Magnetization curves of an Ising model on the rhombohedral lattice of chains, with J₁, J₂, J₃, J₄ and J₅

The infinite rhombohedral lattice of chains consists of the integer points (x, y, z) with x − y ≡ z mod 3, with metric R² = 10x² + 10xy + 10y² + z². Each site has a spin σ = ±1, and H = Σ J σᵢσⱼ, counting each pair once, with couplings labelled by symmetry class.

class | R² | example | pairs per site
1 | 9 | (0,0,0) to (0,0,3) | 1
2 | 11 | (0,0,0) to (1,0,1) | 3
3 | 14 | (0,0,0) to (0,1,2) | 3
4 | 26 | (0,0,0) to (1,0,4) | 3
5 | 30 | (0,0,0) to (1,1,0) | 3

Bound the least energy per site E₀ at each magnetization M from 0 to 1, for (J₁, J₂, J₃, J₄, J₅) = (10, 7, −7, 10, −9), (10, 2, 3, 1, −3) and (−3, 1, 2, −1, 1).

With spatial averages M = ⟨σ⟩ and C = ⟨σᵢσⱼ⟩, the energy per site is E = J₁C₁ + 3J₂C₂ + 3J₃C₃ + 3J₄C₄ + 3J₅C₅. An inequality that holds in every state of a small cluster can be averaged over all the cluster's symmetry images. That makes it a linear constraint on these moments in any configuration, periodic or not. Below, a, b, c, … are the values on a cluster's sites, in order, and brackets give the classes of their pairs. Coexisting domains of two structures attain the chord between their points (M, E). Kanamori's method proves a chord to be E₀ by writing E minus the chord as a sum of nonnegative terms.

For (10, 7, −7, 10, −9), E = 10C₁ + 21C₂ − 21C₃ + 30C₄ − 27C₅. A search of periodic cells suggests these structures, with moments (M, C₁, C₂, C₃, C₄, C₅):
I: σ = −1 only where z ≡ 0, 1, 3, 6 mod 8 (8-site cell); (0, 1/2, −1/2, 0, −1, 1); E = −125/2
II: σ = −1 only where z ≡ 0, 2 mod 5 (5-site cell); (1/5, 1/5, −3/5, 1/5, −3/5, 1); E = −299/5
III: σ = −1 only where z ≡ 0, 2 mod 7 (7-site cell); (3/7, −1/7, −1/7, 3/7, −1/7, 1); E = −313/7
IV: σ = +1 everywhere; (1, 1, 1, 1, 1, 1); E = 13

On the pair a (0,0,0), b (1,0,4) [in class 4], L₁ = ⟨(1−a)(1−b)⟩ = 1 − 2M + C₄ ≥ 0.
On the triangle a (0,0,0), b (1,0,1), c (0,0,3) [ac in class 1; ab in 2; bc in 3], ⟨(a+b−c)²⟩ = 3 − 2C₁ + 2C₂ − 2C₃ ≥ 1, as the sum is odd, so L₂ = 1 − C₁ + C₂ − C₃ ≥ 0.
On (1,0,−2), (0,0,0), (0,1,2) [ab, bc in 3; ac in 4], (a−b+c)² ≥ 1 gives L₃ = 1 − 2C₃ + C₄ ≥ 0.
On (0,0,−3), (0,0,0), (1,0,1) [ab in 1; bc in 2; ac in 4], (a+b+c)² ≥ 1 gives L₄ = 1 + C₁ + C₂ + C₄ ≥ 0.
Chord I–II is exact, as E − ((27/2)M − 125/2) = (27/4)L₁ + (11/2)L₂ + (31/4)L₃ + (31/2)L₄ + 27(1 − C₅) ≥ 0.
On (0,0,0), (1,0,1) [in class 2], L₅ = ⟨(1−a)(1−b)⟩ = 1 − 2M + C₂ ≥ 0.
On the parallelogram a (0,1,−1), b (0,0,0), c (0,1,2), d (0,0,3) [ac, bd in 1; ab, cd in 2; bc in 3; ad in 4], ⟨(a+b+c+d−1)²⟩ = 5 − 8M + 4C₁ + 4C₂ + 2C₃ + 2C₄ ≥ 1, so L₆ = 2 − 4M + 2C₁ + 2C₂ + C₃ + C₄ ≥ 0.
Chord II–III is exact, as E − (66M − 73) = 12L₁ + 13L₃ + 11L₅ + 5L₆ + 27(1 − C₅) ≥ 0.
On (0,0,0), (0,0,3) [in class 1], L₇ = ⟨(1−a)(1−b)⟩ = 1 − 2M + C₁ ≥ 0.
Chord III–IV is exact, as E − (101M − 88) = (39/2)L₁ + (21/2)L₃ + 21L₅ + 10L₇ + 27(1 − C₅) ≥ 0.

So in a field, with energy E − hM, M = 0 for 0 < h < 27/2, M = 1/5 for 27/2 < h < 66, M = 3/7 for 66 < h < 101 and M = 1 for h > 101. A linear program at fixed M also bounds E₀, starting from the range that the one-site moment leaves each term alone (Fréchet's inequalities). The table gives its bound at the M of I, II and III as larger clusters are admitted, and the worst gap there, relative to the 125/2 by which I beats a random arrangement with the same M, which has E = 0.

M | 0 | 1/5 | 3/7 | gap
each term alone (Fréchet) | −109 | −423/5 | −397/7 | 74%
plus L on ≤ 3 sites | −125/2 | −299/5 | −313/7 | 0
plus L on ≤ 4 sites | −125/2 | −299/5 | −313/7 | 0

For (10, 2, 3, 1, −3), E = 10C₁ + 6C₂ + 9C₃ + 3C₄ − 9C₅. The candidates are:
V: σ = −1 only where z ≡ 0, 1, 2 mod 6 (6-site cell); (0, −1, 1/3, −1/3, −1/3, 1); E = −21
VI: σ = −1 only where z ≡ 0, 1 mod 5 (5-site cell); (1/5, −3/5, 1/5, −3/5, 1/5, 1); E = −93/5
VII: σ = −1 only where z ≡ 0, 1 mod 6 (6-site cell); (1/3, −1/3, 1/3, −1/3, −1/3, 1); E = −43/3
VIII: σ = −1 only where z ≡ 0 mod 5 (5-site cell); (3/5, 1/5, 1/5, 1/5, 1/5, 1); E = −17/5
IV: M = 1, E = 19

On (0,0,0), (1,0,1), (0,1,2) [ab, bc in 2; ac in 3], (a−b+c)² ≥ 1 gives L₈ = 1 − 2C₂ + C₃ ≥ 0.
On the sites of L₂, (a+b+c)² ≥ 1 gives L₉ = 1 + C₁ + C₂ + C₃ ≥ 0.
Chord V–VI is exact, as E − (12M − 21) = 3L₆ + 2L₈ + 4L₉ + 9(1 − C₅) ≥ 0.
On (0,0,0), (0,1,2) [in class 3], L₁₀ = ⟨(1−a)(1−b)⟩ = 1 − 2M + C₃ ≥ 0.
Chord VI–VII is exact, as E − (32M − 25) = 3L₆ + 4L₇ + 6L₁₀ + 9(1 − C₅) ≥ 0.
On a (0,1,−1), b (0,0,0), c (1,0,1), d (0,1,2), e (0,0,3) [ad, be in 1; ab, bc, cd, de in 2; ac, bd, ce in 3; ae in 4], ⟨(a+b+c+d+e−2)²⟩ = 9 − 20M + 4C₁ + 8C₂ + 6C₃ + 2C₄ ≥ 1, so L₁₁ = 4 − 10M + 2C₁ + 4C₂ + 3C₃ + C₄ ≥ 0.
Chord VII–VIII is exact, as E − (41M − 28) = (3/2)L₁ + 7L₇ + (9/2)L₁₀ + (3/2)L₁₁ + 9(1 − C₅) ≥ 0.
Chord VIII–IV is exact, as E − (56M − 37) = 3L₁ + 6L₅ + 10L₇ + 9L₁₀ + 9(1 − C₅) ≥ 0.
So M = 0 for 0 < h < 12, M = 1/5 for 12 < h < 32, M = 1/3 for 32 < h < 41, M = 3/5 for 41 < h < 56 and M = 1 for h > 56. At M = 0 the linear program's bound, with Fréchet's inequalities always kept, drops from −21 to −25 without L₈ and −25 without L₉. No other single L matters there.

For (−3, 1, 2, −1, 1), E = −3C₁ + 3C₂ + 6C₃ − 3C₄ + 3C₅. The candidates are:
IX: σ = −1 only where y ≡ 0 mod 2 (2-site cell); (0, 1, −1/3, −1/3, −1/3, −1/3); E = −6
X: σ = −1 only where x + 2y + z ≡ 0, 2 mod 5 (5-site cell); (1/5, 1/5, −1/15, −3/5, 11/15, 7/15); E = −26/5
XI: σ = −1 only at (0,0,0), with periods (0,0,3), (2,0,−1), (0,2,1) (4-site cell); (1/2, 1, 0, 0, 0, 0); E = −3
IV: M = 1, E = 6

On the sites of L₄, (b+c−a)² ≥ 1 gives L₁₂ = 1 − C₁ + C₂ − C₄ ≥ 0.
On the rhombus a (1,0,−2), b (0,0,0), c (1,1,0), d (0,1,2) [ab, ac, bd, cd in 3; ad in 4; bc in 5], ⟨(a+b+c+d−1)²⟩ = 5 − 8M + 8C₃ + 2C₄ + 2C₅ ≥ 1, so L₁₃ = 2 − 4M + 4C₃ + C₄ + C₅ ≥ 0.
On a (0,0,0), b (1,1,0), c (1,0,1), d (0,1,2), e (1,0,4) [ce in 1; ac, bc, cd in 2; ad, bd, de in 3; ae, be in 4; ab in 5], ⟨(a+b+c+d−e)²⟩ = 5 − 2C₁ + 6C₂ + 2C₃ − 4C₄ + 2C₅ ≥ 1, so L₁₄ = 2 − C₁ + 3C₂ + C₃ − 2C₄ + C₅ ≥ 0.
On a (0,0,−3), b (0,0,0), c (0,−1,1), d (1,0,1), e (−1,1,1), f (0,0,3), add these lines, whose means follow the arrows:
  −(ab + bf) → −2C₁
  cf + df + ef → 3C₃
  −(ac + ad + ae) → −3C₄
  cd + ce + de → 3C₅
Over 2⁶ states the least sum is −3, so L₁₅ = 3 − 2C₁ + 3C₃ − 3C₄ + 3C₅ ≥ 0.
Chord IX–X is exact, as E − (4M − 6) = (3/2)L₁₂ + L₁₃ + (1/2)L₁₄ + (1/2)L₁₅ ≥ 0.
On (0,0,−3), (0,0,0), (0,0,3) [ab, bc in 1; ac in a further class 7, with R² = 36], (a−b+c)² ≥ 1 gives 1 − 2C₁ + C₇ ≥ 0. On the tetrahedron a (1,0,−2), b (0,0,0), c (1,1,0), d (1,0,4) [ab, ac in 3; bd, cd in 4; bc in 5; ad in 7], ⟨(a+b+c−d−1)²⟩ = 5 − 4M + 4C₃ − 4C₄ + 2C₅ − 2C₇ ≥ 1, so 2 − 2M + 2C₃ − 2C₄ + C₅ − C₇ ≥ 0. Adding these two cancels C₇ and leaves L₁₆ = 3 − 2M − 2C₁ + 2C₃ − 2C₄ + C₅ ≥ 0.
On the sites of L₁₅, add:
  a − (b + c + d + e + f) → −4M
  −2ab → −2C₁
  bc + bd + be → 3C₂
  cf + df + ef → 3C₃
  −(ac + ad + ae) → −3C₄
  cd + ce + de → 3C₅
Over 2⁶ states the least sum is −4, so L₁₇ = 4 − 4M − 2C₁ + 3C₂ + 3C₃ − 3C₄ + 3C₅ ≥ 0.
Chord X–XI is exact, as E − ((22/3)M − 20/3) = (2/3)L₁₀ + L₁₂ + (2/3)L₁₃ + (1/3)L₁₆ + (2/3)L₁₇ ≥ 0.
On (0,0,0), (1,1,0) [in class 5], L₁₈ = ⟨(1−a)(1−b)⟩ = 1 − 2M + C₅ ≥ 0.
Chord XI–IV is exact, as E − (18M − 12) = 6L₁₀ + 3L₁₂ + 3L₁₈ ≥ 0.
So M = 0 for 0 < h < 4, M = 1/5 for 4 < h < 22/3, M = 1/2 for 22/3 < h < 18 and M = 1 for h > 18. At M = 0 the linear program's bound drops from −6 to −32/5 without L₁₂, −8 without L₁₃, −82/13 without L₁₄ and −32/5 without L₁₅. No other single L matters there.

The searches whose results were kept took 0.3 s, with candidate clusters and inequalities already listed.